Order of two Bloch levels at Γ in a hexagonal lattice with space group P6̄m2

A particle in the infinite continuum has H = −∇² + V, with

V = −0.05 C₁ + 0.05 C₂
C₁ = cos z
C₂ = [sin x − sin y − sin(x − y)] cos z

The coordinates are the phases bᵢ·r of the cell's reciprocal basis, so ∇² = ∂x² + ∂x∂y + ∂y² + 0.25∂z², with energies in units of ħ²b₁²/2m. Reciprocal vectors G = (h, j, l) have integer entries, and |G|² = h² + hj + j² + 0.25l².

At Bloch vector k = (0, 0, 0), sector A is even under (x, y, z) → (−x + y, y, −z) and (−y, −x, z). Sector B is even under (−x + y, y, z) and (−y, −x, z), and odd under (x, y, −z). Bound their lowest levels, E_A and E_B, and Δ = E_B − E_A.

Bounds and percentage ranges are rounded outwards (lower limits down, upper ones up). Percentages, and bounds on Δ for this V, come from the printed numbers.

Term by term V ≥ −(0.05×1 + 0.05×3) = −0.2, and subdividing the cell proves V ≥ v = −0.18.

Sector A has symmetrized waves of kinetic energy 0, 0.25, 1, …, of which six are needed.

function | kinetic energy t | mean square
f₁ = 1 | 0 | 1
f₂ = cos z | 0.25 | 1/2
f₃ = sin x − sin y − sin(x − y) | 1 | 3/2
f₄ = cos 2z | 1 | 1/2
f₅ = [sin x − sin y − sin(x − y)] cos z | 1.25 | 3/4
f₆ = [sin x − sin y − sin(x − y)] cos 2z | 2 | 3/4

C₁f₁ = f₂
C₂f₁ = f₅
Vf₁ = −0.05 f₂ + 0.05 f₅
C₁f₂ = (1/2) f₁ + (1/2) f₄
C₂f₂ = (1/2) f₃ + (1/2) f₆
Vf₂ = −0.025 f₁ + 0.025 f₃ − 0.025 f₄ + 0.025 f₆

So f₁ has energy θ = 0, and squared couplings (after normalization) w₂ = 0.05²/2 = 0.00125 and w₅ = 0.05²×(3/4) = 0.001875. Orthogonal to f₁ and f₂, H ≥ t + v ≥ 1 − 0.18 = 0.82. So E = −0.0067 is a lower bound if the Schur complement of H − E on f₁ and f₂ is nonnegative. Each other function lowers that by at most the product of its couplings over t + v − E, which leaves [[a, b], [b, c]], with
a = 0.0067 − 0.001875/1.0767 ≥ 0.00495
c = 0.12835 − 0.00125/0.8267 − (3/6400)/1.8267 ≥ 0.12658
b = −0.025
As a > 0 and ac ≥ b², E_A ≥ −0.0067. From above, f₁ + u f₂ has energy (−0.05 u + 0.125 u²)/(1 + 0.5 u²), and u = 0.2 gives E_A ≤ −0.0049.

Sector B starts at t = 0.25, 1, 1.25, …, of which six are needed.

function | t | mean square
g₁ = sin z | 0.25 | 1/2
g₂ = sin 2z | 1 | 1/2
g₃ = [sin x − sin y − sin(x − y)] sin z | 1.25 | 3/4
g₄ = [sin x − sin y − sin(x − y)] sin 2z | 2 | 3/4
g₅ = sin 3z | 2.25 | 1/2
g₆ = [sin x − sin y − sin(x − y)] sin 3z | 3.25 | 3/4

C₁g₁ = (1/2) g₂
C₂g₁ = (1/2) g₄
Vg₁ = −0.025 g₂ + 0.025 g₄
C₁g₂ = (1/2) g₁ + (1/2) g₅
C₂g₂ = (1/2) g₃ + (1/2) g₆
Vg₂ = −0.025 g₁ + 0.025 g₃ − 0.025 g₅ + 0.025 g₆

Here θ = 0.25, and w₂ = 0.025² = 0.000625 and w₄ = 0.025²×(3/2) = 0.0009375. Keeping g₁ and g₂, with E = 0.2485 below 1.25 − 0.18:
a = 0.0015 − 0.0009375/1.5715 ≥ 0.0009
c = 0.7515 − 0.0009375/0.8215 − 0.000625/1.8215 − 0.0009375/2.8215 ≥ 0.74968
b = −0.025
As a > 0 and ac ≥ b², E_B ≥ 0.2485. From above, g₁ + u g₂ has energy (0.25 − 0.05 u + u²)/(1 + u²), and u = 0.033 gives E_B ≤ 0.2492.

So far 0.2534 ≤ Δ ≤ 0.2559, which already puts A lower. Now let P project on a sector's n functions of least kinetic energy, listed above or not. Ritz's upper bound ignores the rest. Schur's lower bound keeps the couplings to them, but lowers V to −0.18 among them. Aronszajn's lowers W = V + 0.18 ≥ 0 to WP(PWP)⁻¹PW, and also bounds the second level, which Temple's inequality needs.

sector | n | Ritz (upper) | Schur | Aronszajn | Temple | (upper − best lower)/splitting | time
A | 1 | 0.000 | −0.017 | −0.016 | −0.035 | 6.3% | 7 ms
A | 5 | −0.0049 | −0.0067 | −0.0067 | −0.0124 | 0.71% | 6 ms
A | 11 | −0.00645447 | −0.00645487 | −0.00645486 | −0.00646029 | 0.00015% | 6 ms
B | 1 | 0.2500 | 0.2483 | 0.2483 | 0.2472 | 0.67% | 6 ms
B | 4 | 0.24917 | 0.24856 | 0.24857 | 0.24790 | 0.24% | 6 ms
B | 10 | 0.24862881 | 0.24862874 | 0.24862874 | 0.24862841 | 2.7×10⁻⁵% | 7 ms

Hence 0.25508321 ≤ Δ ≤ 0.25508367, and A is lower. Among all the levels at this k (uncertified), E_A is band 1 and E_B is band 2.

First-order perturbation theory gives Δ = 0.25. Second order gives 0 − 0.00125/0.25 − 0.001875/1.25 ≈ −0.00650000 for A, which is provably too low, by about 0.018% of |Δ|. For B it gives 0.25 − 0.000625/0.75 − 0.0009375/1.75 ≈ 0.24863095, which is provably too high, by 0.00083% to 0.00087% of |Δ|.

With λV in place of V, the two unrounded second-order sums predict Δ ≈ 0.25 + 0.005131 λ².

λ | predicted | certified Δ
−1 | 0.255 | [0.255, 0.256]
0.25 | 0.250 | [0.250, 0.251]
0.5 | 0.251 | [0.251, 0.252]
1 | 0.255 | [0.255, 0.256]
2 | 0.271 | [0.269, 0.270]
4 | 0.332 | [0.323, 0.324]